Pairing of 12 active spin-½ atoms in shells of a circular trap: quasi-spin bounds

Above two frozen levels, the model keeps five levels at ε = 0, 1, 2, 3, 4 (in model units), with room for 3, 4, 5, 6, 7 time-reversed pairs. Of the 12 spin-½ atoms, one in level 2 and one in level 5 stay unpaired (seniority 2), and their fixed energy 5 is left out. With p_j pairs in level j, and S₊ = Σ S_j₊ creating a pair in any state,
H = 2 p₂ + 4 p₃ + 6 p₄ + 8 p₅ − G S₊S₋, G = 0.3.
Bound the lowest energy E in this sector.

Bounds are rounded outwards (lower ones down, upper ones up), and the terms that go into them to the safe side. Gaps come from the printed numbers, unless stated otherwise.

Blocking leaves Ω = 3, 3, 5, 6, 6 places for 5 pairs. The levels are quasi-spins 3/2, 3/2, 5/2, 3, 3, with S_j₊S_j₋ = p_j(Ω_j − p_j + 1). The Fermi sea p = (3, 2, 0, 0, 0) gives E ≤ 4 − 0.3·(3·1 + 2·2) = 1.9. The total quasi-spin is ≤ 23/2, so its Casimir gives S₊S₋ ≤ 5·19 = 95 and E ≥ 4 − 0.3·95 = −24.5. The state φ that attains 95 fills each level to 5/23, and has energy (5/23)·110 − 28.5 ≤ −4.58.

Schur complement. The state φ draws 5 of 23 places without replacement, so its energy variance is (5·18/22)·[692/23 − (110/23)²] ≤ 29.511. Orthogonal to φ the quasi-spin is ≤ 21/2, so S₊S₋ ≤ 4·18 and H ≥ 4 − 0.3·72 = −17.6. With φ's energy rounded down, the lower root of (−4.587 − E)(−17.6 − E) = 29.511 gives E ≥ −19.57.

Cooper pairs as bosons. Since p_j ≥ S_j₊S_j₋/Ω_j, Cauchy–Schwarz shows that each pair has at least the energy z, for any z < 0 with G Σ Ω_j/(2ε_j − z) ≤ 1. At z = −3.305 that sum is 0.3·(3/3.305 + 3/5.305 + 5/7.305 + 6/9.305 + 6/11.305) < 1, so E ≥ 5·(−3.305) ≥ −16.53.

Two-level pieces. Write H as a sum of four pieces, each with one step of the spectrum and a share of G, so that E is at least the sum of their minima. With q pairs above level k, a piece is tridiagonal in q, for two quasi-spins that Perron–Frobenius makes maximal.
k | piece | quasi-spins | q | lowest ≥
1 | 2 q − 0.084 S₊S₋ | 3/2, 10 | 2 to 5 | −0.660
2 | 2 q − 0.102 S₊S₋ | 3, 17/2 | 0 to 5 | −3.939
3 | 2 q − 0.084 S₊S₋ | 11/2, 6 | 0 to 5 | −4.723
4 | 2 q − 0.03 S₊S₋ | 17/2, 3 | 0 to 5 | −2.115
Piece 1 has diagonal (0.556, 1.128, 2.036, 3.28) and off-diagonal −0.084·(√162, √272, √240). Shifted by 0.660, its pivots are 1.22, 0.848, 0.433, 0.026 > 0.
Piece 2 has diagonal (−1.02, −0.958, −0.488, 0.39, 1.676, 3.37) and off-diagonal −0.102·(√170, √384, √540, √560, √390). Shifted by 3.939, its pivots are 2.92, 2.38, 1.77, 1.15, 0.562, 0.083 > 0.
Piece 3 has diagonal (−2.94, −1.696, −0.116, 1.8, 4.052, 6.64) and off-diagonal −0.084·(√420, √704, √810, √720, √440). Shifted by 4.723, its pivots are 1.78, 1.36, 0.968, 0.616, 0.531, 5.5 > 0.
Summing all four, E ≥ −11.44.

Barta. No off-diagonal element of H is positive, so E is at least the least local energy Hψ/ψ of any ψ > 0. With the amplitude Π x_j^p_j on each placement of the 5 pairs, Hψ/ψ = Σ 2ε_j p_j − G[5 + (Σ p_j/x_j)(Σ (Ω_j − p_j) x_j)]. For x = 1, 0.727, 0.49, 0.384, 0.316, the five lowest of the 116 fillings p and the highest are
(3, 2, 0, 0, 0): 4 − 0.3·(5 + 5.752·7.377) ≥ −10.23
(0, 0, 5, 0, 0): 20 − 0.3·(5 + 10.205·9.381) ≥ −10.22
(0, 0, 0, 5, 0): 30 − 0.3·(5 + 13.021·9.911) ≥ −10.22
(3, 0, 2, 0, 0): 8 − 0.3·(5 + 7.0817·7.851) ≥ −10.18
(0, 0, 0, 0, 5): 40 − 0.3·(5 + 15.8228·10.251) ≥ −10.16
(0, 3, 0, 0, 2): 22 − 0.3·(5 + 10.456·9.018) ≥ −7.79
So E ≥ −10.23.

The projected BCS state (S₁₊ + 0.68 S₂₊ + 0.49 S₃₊ + 0.37 S₄₊ + 0.29 S₅₊)⁵|blocked⟩/5! has a squared norm of about 53.4, the t⁵ coefficient of (1 + t)³ (1 + 0.4624 t)³ (1 + 0.2401 t)⁵ (1 + 0.1369 t)⁶ (1 + 0.0841 t)⁶. It has ⟨p⟩ ≈ 1.65, 1.04, 1.05, 0.771, 0.492 and, from unrounded values, Σ 2ε_j⟨p_j⟩ ≤ 14.83448 and ⟨S₊S₋⟩ ≥ 79.85435, so E ≤ 14.83448 − 0.3·79.85435 ≤ −9.1218. Barta's least and greatest local energies Hψ/ψ for a converged ψ > 0 (116 components, 20 ms) give −9.1301 ≤ E ≤ −9.1300, with ⟨p⟩ ≈ 1.66, 1.06, 1.03, 0.758, 0.496. That upper bound is a gain of 11.03 on the sea, of which this projected state misses 0.074%.

The column G = 0.3 gives the gap from each lower bound above to −9.1300, as a share of that gain. The other two use their own gains, and retuned, unrounded bounds.
method | G = 0.075 | G = 0.3 | G = 1.2 | time
Casimir | 2083% | 139% | 22% | <1 ms
Schur | 2008% | 95% | 2.0% | <1 ms
bosons | 127% | 67% | 14% | 0.1 s
two-level pieces | 341% | 21% | 0.80% | 50 ms
Barta | 176% | 10% | 0.29% | 30 ms